A strict-correlation bound on the ground state of three electrons hopping on 9 sites of a square lattice

A finite lattice model has three spin-polarized electrons, at most one per site. The sites are A (2,0), B (0,1), C (1,1), D (2,1), E (3,1), F (0,2), G (2,2), H (3,2), J (2,3):

      A
  B C D E
  F   G H
      J

The Coulomb pair energy 100/r is rounded to w = 100, 71, 50, 45, 35, 33, 32 at squared distances r² = 1, 2, 4, 5, 8, 9, 10. A trap 5r² around D gives the rounded site energies v = A 5, B 20, C 5, D 0, E 5, F 25, G 5, H 10, J 20. With n_i counting the particles on site i, the Hamiltonian is Ĥ = T + Σ v_i n_i + W, where W is the total repulsion and T hops with amplitude −t = −50 along the bonds AD, BC, BF, CD, DE, DG, EH, GH, GJ. E₀ is its lowest eigenvalue.

Bounds are rounded outwards (lower ones down, upper ones up). Gaps come from the printed numbers.

The pair energies are
   B   C   D   E   F   G   H   J
A 45  71 100  71  35  50  45  33
B    100  50  33 100  45  32  35
C        100  50  71  71  45  45
D            100  45 100  71  50
E                 32  71 100  45
F                     50  33  45
G                        100 100
H                             71

Upper bounds. Without hopping, the best configuration (list of occupied sites) is AFH, with repulsion 35 + 45 + 33 = 113 and site energy 40, so E₀ ≤ 153. A trial vector from diagonalizing 84 states gives E₀ ≤ −42.10, with ⟨n⟩ = A 0.42, B 0.53, C 0.19, D 0.40, E 0.19, F 0.33, G 0.34, H 0.31, J 0.28 (rounding makes them total 2.99). Gaps are relative to the 195.10 that hopping gains.

Lower bounds. For any potential u, Ĥ = (T + Σ (v_i + u_i) n_i) + (W − Σ u_i n_i). The first part describes free fermions, and is at least the sum of its lowest filled levels, which are rounded down here. The second is classical, and is at least its minimum over the 84 configurations.
1. Take u = 0. The filled levels sum to −115.92 − 58.99 − 31.10 = −206.01. The classical minimum is 113, at ABJ (tied with AFH, AFJ and BEJ). So E₀ ≥ −93.01 (gap 26%).
2. Take u = −v, which leaves bare hopping. The filled levels sum to −120.62 − 72.86 − 42.48 = −235.96. The classical minimum is 113 + 40 = 153, at AFH. So E₀ ≥ −82.96 (gap 21%).
3. Take the mean field of the trial occupations, Σ_{j≠i} w_ij ⟨n_j⟩, rounded and shifted: u = (11, 0, 74, 59, 43, 13, 55, 25, 8). The filled levels sum to −70.43 − 35.88 − 9.00 = −115.31. The classical minimum is 140 − 125 = 15, at CEJ. So E₀ ≥ −100.31 (gap 30%).
4. Maximize over u, which is Kohn–Sham theory with the strictly correlated functional, and round: u = (14, 18, 50, 49, 22, 13, 40, 18, 0). The filled levels sum to −81.78 − 32.61 − 11.66 = −126.05. The classical minimum is 140 − 72 = 68, at ABG (tied with AFG, AFH, BDH, BDJ, CEF, CEJ and CFH). So E₀ ≥ −58.05 (gap 8.2%).

Before u is rounded, mixtures of the free ground states and of the classical minima share one density, A 0.36, B 0.50, C 0.25, D 0.40, E 0.23, F 0.29, G 0.36, H 0.27, J 0.36 (uncertified; rounding makes them total 3.02). The determinant of the filled levels is itself a trial state, with energy at most −38.9. The gap of 15.95 has two sources: the trial vector lies 2.17 above step 4's sum of levels and 13.78 above its classical minimum. Eight of the vector's likeliest configurations are
configuration | repulsion W | Σu | W − Σu above its minimum | probability
ABG | 45 + 50 + 45 = 140 | 72 | 0 | 0.079
ABH | 45 + 45 + 32 = 122 | 50 | 4 | 0.067
BDG | 50 + 45 + 100 = 195 | 107 | 20 | 0.066
BDJ | 50 + 35 + 50 = 135 | 67 | 0 | 0.064
BDH | 50 + 32 + 71 = 153 | 85 | 0 | 0.063
AFG | 35 + 50 + 50 = 135 | 67 | 0 | 0.048
DFH | 45 + 71 + 33 = 149 | 80 | 1 | 0.043
AFH | 35 + 45 + 33 = 113 | 45 | 0 | 0.043

Changing the hopping, with u optimized anew and each gap relative to that hopping's gain:
t | E₀ ≥, with u = 0 | E₀ ≥, best u | E₀ ≤ | gap
2 | 119.6 | 150.19 | 151.58 | 98%
5 | 109.7 | 141.37 | 145.70 | 59%
20 | 46.3 | 79.21 | 91.55 | 20%
50 | −93.1 | −58.05 | −42.10 | 8.2%
200 | −799.8 | −761.35 | −744.71 | 1.9%